Classical Heisenberg spins on the triangular bilayer, with J₁, J₁′, J₂ and J₄′

The infinite triangular bilayer consists of the integer points (x, y, z) with z = 0 or 1, with metric R² = x² + xy + y² + z². Each site has a classical unit vector S in three dimensions, and H = Σ J Sᵢ·Sⱼ, counting each pair once, with couplings labelled by symmetry class.

class | R² | example | pairs per site
1 | 1 | (0,0,0) to (1,0,0), Δz = 0 | 3
1′ | 1 | (0,0,0) to (0,0,1), Δz = ±1 | 1/2
2 | 2 | (0,0,0) to (1,0,1) | 3
4′ | 4 | (0,0,0) to (1,1,1), Δz = ±1 | 3

Bound the ground-state energy per site, E₀, for (J₁, J₁′, J₂, J₄′) = (10, −6, 5, 1), (4, −3, 1, 1), (−4, 4, 2, −1) and (3, −3, 1, 1).

The Luttinger–Tisza method relaxes |S| = 1 on every site to ⟨|S|²⟩ = 1 on average. The energy is then a quadratic form in Fourier modes, so E₀ ≥ min λ(k), where λ is the lowest eigenvalue of Λ = ½ Σ J e^(ik·r), summed over the separations r from one sublattice to another. Here k·r = ux + vy, and the sublattices are those of (0,0,0) and (0,0,1). The nonzero upper entries are
Λ₁₁ = Λ₂₂ = J₁(cos u + cos(u−v) + cos v)
Λ₁₂ = (1/2)J₁′ + J₂(cos u + cos(u−v) + cos v) + J₄′(cos(2u−v) + cos(u+v) + cos(u−2v))

Symmetric points of the zone, with some exact eigenvalues, are:
k₁ = (0°, 0°): (6J₁ − J₁′ − 6J₂ − 6J₄′)/2, (6J₁ + J₁′ + 6J₂ + 6J₄′)/2
k₂ = (180°, 0°): (J₁′ − 2J₁ − 2J₂ − 2J₄′)/2, (2J₂ + 2J₄′ − 2J₁ − J₁′)/2
k₃ = (−120°, 120°): (3J₂ − 3J₁ − J₁′ − 6J₄′)/2, (J₁′ + 6J₄′ − 3J₁ − 3J₂)/2

For (10, −6, 5, 1), in terms of each class's mean C = ⟨Sᵢ·Sⱼ⟩, the energy per site is E = 30C₁ − 3C₁′ + 15C₂ + 3C₄′ ≥ −51. A squared sum of the spins a, b, c, … of a cluster is never negative, and averaging it over the cluster's symmetry images constrains these means. Brackets give the classes of its pairs.
On the tetrahedron a (0,0,0), b (1,0,0), c (0,1,0), d (1,1,1) [ab, ac, bc in class 1; bd, cd in 2; ad in 4′], ⟨|a + 2b + 2c + d|²⟩ = 10 + 16C₁ + 8C₂ + 2C₄′, so L₁ = 5 + 8C₁ + 4C₂ + C₄′ ≥ 0. So E + 45/2 = (15/4)L₁ + 3(1 − C₁′) + (3/4)(1 − C₄′) ≥ 0.
In floating point, λ = 15, −19, −45/2 at the symmetric points. The least found is −45/2, at k₃.
Coplanar spins at azimuth k·r + φ on the site at r (one φ for each sublattice), with k = (120°, −120°), φ = (0°, 0°), all at polar angle 90° (as whenever none is given), have C = (−1/2, 1, −1/2, 1) and E = −45/2. So E₀ = −45/2. Relative to the size of the upper bound, the gaps were 127% (bonds) and 0 (squares). The lower bound used only ⟨|S|²⟩ = 1, so it holds for every mode. The uniform mode has eigenvalue 45, so at magnetization M, E ≥ −45/2 + (135/2)M², and a field h ≥ 135, which adds −hM, saturates the spins.

For (4, −3, 1, 1), E = 12C₁ − (3/2)C₁′ + 3C₂ + 3C₄′ ≥ −39/2.
On the sites of L₁, ⟨|a + b + c + d|²⟩ = 4 + 6C₁ + 4C₂ + 2C₄′, so L₂ = 2 + 3C₁ + 2C₂ + C₄′ ≥ 0.
On the 6-site cluster a (0,0,0), b (1,0,0), c (0,1,0), d (0,0,1), e (1,0,1), f (0,1,1) [ab, ac, bc, de, df, ef in 1; ad, be, cf in 1′; ae, af, bd, bf, cd, ce in 2], ⟨|a + b + c − d − e − f|²⟩ = 6 + 12C₁ − 6C₁′ − 12C₂, so L₃ = 1 + 2C₁ − C₁′ − 2C₂ ≥ 0. So E + 15/2 = 3L₂ + (3/2)L₃ ≥ 0.
Here λ = 15/2, −15/2, −6 at the symmetric points. The least found is −15/2, at k₂.
Collinear spins with k = (180°, 0°), φ = (0°, 0°) have C = (−1/3, 1, −1/3, −1/3) and E = −15/2. So E₀ = −15/2. The gaps were 160% (bonds) and 0 (squares).

For (−4, 4, 2, −1), E = −12C₁ + 2C₁′ + 6C₂ − 3C₄′ ≥ −23.
On (0,0,0), (1,0,0), (1,1,1) [ab in 1; bc in 2; ac in 4′], ⟨|2b + c − a|²⟩ = 6 − 4C₁ + 4C₂ − 2C₄′, so L₄ = 3 − 2C₁ + 2C₂ − C₄′ ≥ 0. So E + 17 = 3L₄ + 6(1 − C₁) + 2(1 + C₁′) ≥ 0.
Here λ = −17, 3, 2 at the symmetric points. The least found is −17, at k₁.
Collinear spins with k = (0°, 0°), φ = (0°, 180°) have C = (1, −1, −1, −1) and E = −17. So E₀ = −17. The gaps were 35% (bonds) and 0 (squares).

For (3, −3, 1, 1), E = 9C₁ − (3/2)C₁′ + 3C₂ + 3C₄′ ≥ −33/2.
On the rectangle a (0,0,0), b (1,1,0), c (0,0,1), d (1,1,1) [ac, bd in 1′; ab, cd in a further class 3, with R² = 3; ad, bc in 4′], ⟨|a − b − c + d|²⟩ = 4 − 4C₁′ + 4C₄′ − 4C₃, so 1 − C₁′ + C₄′ − C₃ ≥ 0. On a (0,0,0), b (1,0,0), c (−1,1,0), d (0,−1,1), e (0,0,1), f (1,0,1) [ab, ac, de, ef in 1; ae, bf in 1′; ad, af, be, ce in 2; bc, df in 3; bd, cd, cf in 4′], ⟨|a + b + 2c + 2d + e + f|²⟩ = 12 + 12C₁ + 4C₁′ + 12C₂ + 16C₄′ + 8C₃, so 3 + 3C₁ + C₁′ + 3C₂ + 4C₄′ + 2C₃ ≥ 0. Adding these two with weights 2 and 1 cancels C₃ and leaves L₅ = 5 + 3C₁ − C₁′ + 3C₂ + 6C₄′ ≥ 0. So E + 13/2 = (9/4)L₂ + (15/16)L₃ + (1/8)L₅ + (7/16)(1 − C₁′) ≥ 0.
Here λ = 9/2, −13/2, −9/2 at the symmetric points. The least found is −13/2, at k₂.
Collinear spins with k = (180°, 0°), φ = (0°, 0°) have C = (−1/3, 1, −1/3, −1/3) and E = −13/2. So E₀ = −13/2. The gaps were 154% (bonds) and 0 (squares).